Handy–Bessis bounds for a linear rotor in the potential −20 cos⁴θ, with M = 1

A linear rigid rotor at an angle θ to a field has H = J² + V, with V = −20 cos⁴θ, in units of its rotational constant. Its angular momentum about the field is M = 1, and J is not truncated. Bound the lowest level of this sector, E₀.

Bounds, including derived ones, are rounded outwards (lower ones down, upper ones up). Widths and widening factors come from the printed numbers, and keep two significant digits.

Let z = cos θ, with a prime for d/dz. The lowest state has no node, so μₜ = ∫zᵗ Gψ dz, with G = (1 − z²)^(1/2), are the moments of a positive measure. For a test function Gh, (H − E)Gh = GR with
  R = (z² − 1)h″ + 4zh′ + (−20z⁴ + 2 − E)h.
At E = E₀, ∫GRψ dz = 0. Taking h = zᵗ for even t gives
  −20μₜ₊₄ + [(t + 1)(t + 2) − E]μₜ − t(t − 1)μₜ₋₂ = 0
With μ₀ = 1, in terms of E and μ₂,
  μ₄ = 0.1 − 0.05E
  μ₆ = −0.1 + 0.6μ₂ − 0.05Eμ₂
  μ₈ = (60 − 32E + E² − 240μ₂)/400
  μ₁₀ = (−172 + 32E + 672μ₂ − 68Eμ₂ + E²μ₂)/400
  μ₁₂ = (7640 − 2940E + 122E² − E³ − 35040μ₂ + 1360Eμ₂)/8000

Their Hankel matrix must be positive, also when weighted by 1 − z². For instance,
  μ₄ − μ₂² = 0.1 − 0.05E − μ₂² ≥ 0
  μ₂μ₆ − μ₄² = (−4 + 4E − E² − 40μ₂ + 240μ₂² − 20Eμ₂²)/400 ≥ 0
Where that fails, some h has R > 0, which the integral above forbids at E₀. At E = −2.2,
  h = z⁶ + 0.5z² + 0.26
  h′ = 6z⁵ + z
  h″ = 30z⁴ + 1
  R = −20z¹⁰ + 48.2z⁶ − 35.2z⁴ + 7.1z² + 0.092
R is positive for −1 < z < 1, with minimum 0.092 at z = 0. As h > 0 too, the local energy E + R/h exceeds E, and E₀ > −2.2 (Barta).
At E = −1.34,
  h = z¹⁰ + 1.9z⁶ + 2.02z⁴ + 1.928z² + 1.1548
  h′ = 10z⁹ + 11.4z⁵ + 8.08z³ + 3.856z
  h″ = 90z⁸ + 57z⁴ + 24.24z² + 3.856
  R = −20z¹⁴ + 95.34z¹⁰ − 130.4z⁸ + 70.386z⁶ − 16.7892z⁴ + 1.47952z² + 0.001032
R is positive for −1 < z < 1, with minimum 0.0010 at z = 0. Also h > 0, so E₀ > −1.34.
At E = 0,
  h = −z⁴ − 0.5z² − 0.4
  h′ = −4z³ − z
  h″ = −12z² − 1
  R = 20z⁸ + 10z⁶ − 22z⁴ + 6z² + 0.2
R is positive for −1 < z < 1, with minimum 0.17 at z ≈ ±0.680. Here h < 0, so the local energy E + R/h is below E, and E₀ < 0.
At E = −1.26,
  h = −z⁸ − 0.4z⁶ − 1.3z⁴ − 1.07z² − 0.65
  h′ = −8z⁷ − 2.4z⁵ − 5.2z³ − 2.14z
  h″ = −56z⁶ − 12z⁴ − 15.6z² − 2.14
  R = 20z¹² + 8z¹⁰ − 65.26z⁸ + 54.496z⁶ − 15.638z⁴ + 1.4118z² + 0.021
R is positive for −1 < z < 1, with minimum 0.0058 at z ≈ ±0.499. Here h < 0, so the local energy E + R/h is below E, and E₀ < −1.26.
The table has the best bounds found as more moments are used, each with an exactly checked h. Diagonalization guides the search for E. The interval's width is relative to the first excitation energy in this sector, E₁ − E₀ ≈ 1.01.

moments up to | largest parity block | E₀ | width | seconds
z⁴ | 2 | [−18.11, 2.01] | 20 | 0.06
z⁶ | 2 | [−11.12, 1.21] | 12 | 0.03
z⁸ | 3 | [−4.35, −0.28] | 4.0 | 0.03
z¹⁰ | 3 | [−1.95, −1.05] | 0.89 | 0.03
z¹² | 4 | [−1.42, −1.280] | 0.14 | 0.03
z¹⁴ | 4 | [−1.338, −1.321] | 0.017 | 0.04
z¹⁶ | 5 | [−1.3290, −1.3272] | 0.0018 | 0.04
z²⁰ | 6 | [−1.327936, −1.3279247] | 1.1×10⁻⁵ | 0.05
z²⁴ | 7 | [−1.32792939, −1.32792934] | 5.0×10⁻⁸ | 0.07

With moments up to z¹²: leaving out the matrix weighted by 1 − z² widens the interval to [−97.88, −1.280], by a factor of 690.

Perturbation theory about the free rotor multiplies its lowest state by 1 + h₁ + h₂ + …, with
  h₁ = (6z² + 5z⁴)/7
  h₂ = (433152z² + 485700z⁴ + 494900z⁶ + 165375z⁸)/1018710
Its partial sums, of the terms as rounded, compare with the best bounds on E₀ as follows.

order | energy term | sum | (sum − nearer bound)/(E₁ − E₀)
0 and 1 | 2/7 ≈ 0.2857 | 0.2857 | 1.6
2 | ≈ −0.8504 | −0.5647 | 0.76
3 | ≈ −0.4859 | −1.0506 | 0.27
4 | ≈ −0.2437 | −1.2943 | 0.033
5 | ≈ −0.0897 | −1.3840 | −0.056
6 | ≈ −0.0071 | −1.3911 | −0.063

Let E* be the lowest level for M = 2. With test functions (1 − z²) h,
  R = (z² − 1)h″ + 6zh′ + (−20z⁴ + 6 − E)h
  −20μₜ₊₄ + [(t + 2)(t + 3) − E]μₜ − t(t − 1)μₜ₋₂ = 0
  μ₄ = 0.3 − 0.05E
  μ₆ = −0.1 + μ₂ − 0.05Eμ₂
  μ₈ = (252 − 48E + E² − 240μ₂)/400
At E = 4.65,
  h = z⁸ + 0.4z⁶ + 1.8z⁴ + 1.3z² + 1.97
  h′ = 8z⁷ + 2.4z⁵ + 7.2z³ + 2.6z
  h″ = 56z⁶ + 12z⁴ + 21.6z² + 2.6
  R = −20z¹² − 8z¹⁰ + 69.35z⁸ − 55.06z⁶ + 15.83z⁴ − 1.645z² + 0.0595
R is positive for −1 < z < 1, with minimum 0.0038 at z ≈ ±0.288. Also h > 0, so E* > 4.65.
At E = 4.76,
  h = −z⁶ − z⁴ − z² − 1.48
  h′ = −6z⁵ − 4z³ − 2z
  h″ = −30z⁴ − 12z² − 2
  R = 20z¹⁰ + 20z⁸ − 47.24z⁶ + 22.36z⁴ − 3.24z² + 0.1648
R is positive for −1 < z < 1, with minimum 0.019 at z ≈ ±0.324. Here h < 0, so the local energy E + R/h is below E, and E* < 4.76.
Moments up to z²⁴ put E* in [4.67777971, 4.67777973], and E* − E₀ in [6.00570905, 6.00570912].